Bounds on the spin states of a dimer of e_g ions with two electrons

The cluster has four orbitals and two electrons, with model parameters in eV:
- ion A: orbitals z² and x²−y² at ε = 0, with z² raised by 1; U = 2, J = 0.3
- ion B: orbitals z² and x²−y² at ε = −0.5, with z² raised by 1; U = 2, J = 0.3
Each atom has Σ εᵢnᵢ + U Σ nᵢ↑nᵢ↓, plus Kanamori's (U − 5J/2)nᵢnⱼ − 2J Sᵢ·Sⱼ + J(c†ᵢ↑c†ᵢ↓cⱼ↓cⱼ↑ + h.c.) for each pair of its orbitals. The hopping −t Σσ (c†ᵢσ cⱼσ + h.c.) has t = 1 for A(z²)–B(z²); t = 0.5 for A(x²−y²)–B(x²−y²).

E(S) is this finite model's lowest energy with total spin S, measured from −0.5 eV, the rounded minimum without hopping. Which spin is lowest, and how much of the Hilbert space does a proof need?

Bounds are rounded outwards (lower ones down, upper ones up, after a tiny safety margin that can shift even round values). Unless stated otherwise, differences and percentages come from the printed numbers.

Write n(s) for an atom with n electrons and spin s. The atomic multiplets used below are
- A: 0(0) at 0; 1(1/2) at 0 and 1; 2(0) at 1.956 and 4.044; 2(1) at 2.1
- B: 0(0) at 0; 1(1/2) at −0.5 and 0.5; 2(0) at 0.956 and 3.044; 2(1) at 1.1

Sort the states of spin S into classes by the multiplet on each atom. If a state's parts have lengths xₖ, then ⟨H⟩ ≥ Σ fₖxₖ² − 2Σ τₖₗxₖxₗ, where fₖ is class k's atomic energy and τₖₗ, for l < k, is the norm of the hopping between two classes. So this comparison matrix's lowest eigenvalue bounds E(S) from below. H also conserves the parity of the electron count in each of {A(z²), B(z²)} and {A(x²−y²), B(x²−y²)}, so each parity sector can have its own matrix, and E(S) is at least the least of their bounds. Numerically a lowest state lies in (even, even) for S = 0 and (odd, odd) for S = 1. There the matrix has six classes for S = 0 and four classes for S = 1.

class | A B | f | τ to earlier rows, S = 0 | τ to earlier rows, S = 1 | x² at the bound, S = 0 | true weight
1 | 1(1/2) 1(1/2) | 0 | – | no such state | 0.813 | 0.832
2 | 1(1/2) 1(1/2) | 0.5 + 0.5 = 1 | no such state | – | – | –
3 | 1(1/2) 1(1/2) | 1 − 0.5 + 0.5 = 1 | no such state | – | – | –
4 | 0(0) 2(0) | 1.456 | 0.700 to 1 | no such state | 0.117 | 0.117
5 | 0(0) 2(1) | 1.6 | no such state | 0.500 to 2, 1.00 to 3 | – | –
6 | 1(1/2) 1(1/2) | 2 | 0.205 to 4 | no such state | 0.012 | 0.001
7 | 2(0) 0(0) | 2.456 | 0.700 to 1, 0.205 to 6 | no such state | 0.051 | 0.050
8 | 2(1) 0(0) | 2.6 | no such state | 1.00 to 2, 0.500 to 3 | – | –
9 | 0(0) 2(0) | 3.544 | 0.103 to 1, 1.40 to 6 | no such state | 0.004 | 0.0001
10 | 2(0) 0(0) | 4.544 | 0.103 to 1, 1.40 to 6 | no such state | 0.003 | 0.00007

With their entries unrounded, the matrices' lowest eigenvalues are at least −0.4529 and −0.0906. Next, keep all states below a cut in f. Alone they give an upper bound. Keeping their coupling to the rest, whose own block is replaced by floors from its comparison matrix, gives a lower bound. For S = 0 the cuts keep 1 and 7 of 10 states. The last row is a verified diagonalization, and the others took 0.05 s in all.

method | E(0) | E(1)
classes by charge alone | ≥ −1.271 | ≥ −0.868
classes by multiplet | ≥ −0.453 | ≥ −0.091
classes by multiplet and parity | ≥ −0.453 | ≥ −0.091
cut at 1 eV | [−0.453, 0.001] | [−0.091, 0.001]
cut at 3 eV | [−0.436, −0.434] | [−0.091, −0.090]
all states | [−0.4353, −0.4352] | [−0.0906, −0.0905]

For S = 0 the multiplet bound in the sector shown misses the last row's upper end by 0.0177 eV, or 4.1% of |E(0)|, which measures the gain from hopping. Making the true state's couplings between classes all negative accounts for 100% of the unrounded slack; that part is interference around loops of classes. The ground state is a singlet, and the triplet is 344.6 to 344.8 meV higher. Given its upper bound, the rows down to classes by multiplet already exclude the other spin shown.

With every hopping scaled, the bound by multiplet and parity and a numerical eigenvector give these brackets.

factor | E(0) | E(1) | width/|E(0)|
0.25 | [−0.03327, −0.03317] | [−0.00001, 0.00001] | 0.30%
0.5 | [−0.1275, −0.1262] | [−0.00001, 0.00001] | 1.0%
1.5 | [−0.923, −0.836] | [−0.80351, −0.80350] | 10%
2 | [−1.578, −1.317] | [−1.53190, −1.53189] | 20%